The best shape of cluster for the infinite-U Hubbard model on the tetragonal lattice of chains at n = 5/6

Spin-½ electrons move on an infinite three-dimensional lattice, and the operators c are projected so that no site is doubly occupied. The bond vectors, in the lattice basis, are of two types:
  α (chains): (1,0,0), with t = 1
  β (between chains): (0,1,0), (0,0,1), with t = 0.8
Each site has six bonds.

  H = −Σ_bonds t T_ij,

with T_ij = Σ_σ (c†_iσ c_jσ + h.c.) and n_i = n_i↑ + n_i↓. There are n = 5/6 electrons per site, and e is the ground-state energy per site.

Which of these clusters of eight sites gives the highest lower bound on e? Sites are named by position, so 100 is the site at (1,0,0).
  (a) 001 002 011 020 021 022 031 121
  (b) 011 101 110 111 112 121 211 311
  (c) 021 100 110 121 210 211 221 321
  (d) 000 001 002 010 011 021 022 102
  (e) 000 001 002 011 101 110 111 112
  (f) 000 001 002 010 012 100 102 110
  (g) 000 001 010 100 101 110 200 201
  (h) 000 001 100 101 200 201 300 301
  (i) 000 001 010 011 100 101 110 111

Bounds are rounded outwards (lower ones down, upper ones up). Gaps come from the printed numbers.

Averaging a ground state over the lattice's symmetries keeps its energy and gives equivalent terms equal means. So if a cluster operator h has the same total coefficient, for each type of term, as one cell of H − μ Σ n_i, then e − (5/6)μ = ⟨h⟩, which is at least the lowest level λ of h over all sectors of particle number and Sᶻ. Each bound has its own best μ, and a cluster's means refer to a mixture of the lowest states of h with the right density. A cell has one α bond and two β bonds, so with the sites numbered as listed, equal weights are:
cluster | bonds | shape | weight of a bond (α, β) | of a site
(a) | α 58, β 12 13 35 45 56 57 | tree | 1, 1/3 | 1/8
(b) | α 14 47 78, β 24 34 45 46 | tree | 1/3, 1/2 | 1/8
(c) | α 14 35 47 78, β 23 56 67 | tree | 1/4, 2/3 | 1/8
(d) | α 38, β 12 14 23 25 45 56 67 | 4-ring, four dangling sites | 1, 2/7 | 1/8
(e) | α 25 47, β 12 23 24 57 67 78 | 4-ring, four dangling sites | 1/2, 1/3 | 1/8
(f) | α 16 37 48, β 12 14 23 35 68 | 4-ring, four dangling sites | 1/3, 2/5 | 1/8
(g) | α 14 25 36 47 58, β 12 13 45 46 78 | three 4-rings | 1/5, 2/5 | 1/8
(h) | α 13 24 35 46 57 68, β 12 34 56 78 | three 4-rings | 1/6, 1/2 | 1/8
(i) | α 15 26 37 48, β 12 13 24 34 56 57 68 78 | six 4-rings | 1/4, 1/4 | 1/8

Upper bounds come from trial states. Uncorrelated sites, filled at random, have energy 0. A Fermi sea with one fixed spin direction on each site (a net spin of 0.42 per site) gives e ≤ −0.5331. Separate rods holding 2/3 of the bonds, in matrix-product states of bond dimension 50, give e ≤ −0.4458. A gap is the distance from a lower bound to −0.5331, relative to the energy 0.5331 gained over the uncorrelated sites.

Each bound is at its best μ. N lists the particle numbers in one optimal mixture, with uncertified probabilities.
cluster | equal weights | optimized weights | gap | N | seconds
(a) | −1.2599 | −0.8287 | 55% | 6 (0.33), 7 (0.67) | 0.8
(b) | −1.0437 | −0.7878 | 48% | 6 (0.33), 7 (0.67) | 1
(c) | −1.0155 | −0.8383 | 57% | 6 (0.33), 7 (0.67) | 0.5
(d) | −1.1927 | −0.8317 | 56% | 6 (0.33), 7 (0.67) | 1
(e) | −1.0253 | −0.8150 | 53% | 6 (0.33), 7 (0.67) | 0.5
(f) | −0.9013 | −0.8323 | 56% | 6 (0.33), 7 (0.67) | 0.8
(g) | −0.8407 | −0.7964 | 49% | 6 (0.33), 7 (0.67) | 1
(h) | −0.8374 | −0.8283 | 55% | 6 (0.33), 7 (0.67) | 0.3
(i) | −0.7813 | −0.7813 | 47% | 6 (0.33), 7 (0.67) | 0.3

Cluster (i) is best either way. Reweighting helps (a) most, by 0.4312.

The weights of (c), at μ = 4.42, round to
  h = −0.17 T_14 − 0.32 T_35 − 0.33 T_47 − 0.18 T_78 − 0.26 T_23 − 0.64 T_56 − 0.7 T_67 − 0.11 n_1 − 0.2 n_2 − 0.49 n_3 − 0.39 n_4 − 0.84 n_5 − 1.21 n_6 − 1.07 n_7 − 0.11 n_8.
With 0, 1, 2, … electrons the lowest levels are about 0.00, −2.08, −3.21, −3.87, −4.27, −4.46, −4.524, −4.521, −4.42. The proved minimum gives e ≥ −4.5239 + 4.42 × 5/6 ≥ −0.8406. A separate certificate, not shown, has less rounded coefficients, and its own minimum over all particle numbers gives −0.8383.

The weights of (b), at μ = 2.62, round to
  h = −0.32 T_14 − 0.5 T_47 − 0.18 T_78 − 1.6(T_24 + T_34 + T_45 + T_46)/4 − 0.04 n_1 − 0.25(n_2 + n_3 + n_5 + n_6)/4 − 1.85 n_4 − 0.36 n_7 − 0.12 n_8.
The levels are about 0.00, −2.31, −2.76, −2.960, −2.967, −2.971, −2.972, −2.971, −2.62. The proved minimum gives e ≥ −2.9724 + 2.62 × 5/6 ≥ −0.7891. A separate certificate with less rounded coefficients gives −0.7878.

For (i) the weights, at μ = 3.15, round to
  h = −(T_15 + T_26 + T_37 + T_48)/4 − 1.6(T_12 + T_13 + T_24 + T_34 + T_56 + T_57 + T_68 + T_78)/8 − 3.15(n_1 + n_2 + n_3 + n_4 + n_5 + n_6 + n_7 + n_8)/8.
The levels are about 0.00, −1.04, −1.94, −2.44, −2.92, −3.27, −3.406, −3.406, −3.15. The proved minimum gives e ≥ −3.4063 + 3.15 × 5/6 = −0.7813.

The gap 0.2482 of (i) splits among the terms of H by the difference of their uncertified means:
term | coefficient per site | mean in the bound | in the best trial state | part of the gap
T_ij on α bonds | −1 | 0.3169 | 0.2284 | 0.0885
T_ij on β bonds | −1.6 | 0.2903 | 0.1905 | 0.1597

Two shapes can share H, each adding its own λ. Pairing (i) with (b) gives −0.7798 and with (h) −0.7811, and pairing it with (a), (c), (d), (e), (f) or (g) gains nothing at this precision.

Result: −0.7798 ≤ e ≤ −0.5331, a gap of 46%. The lower bound comes from pairing (i) with (b), by a separate certificate that is not shown.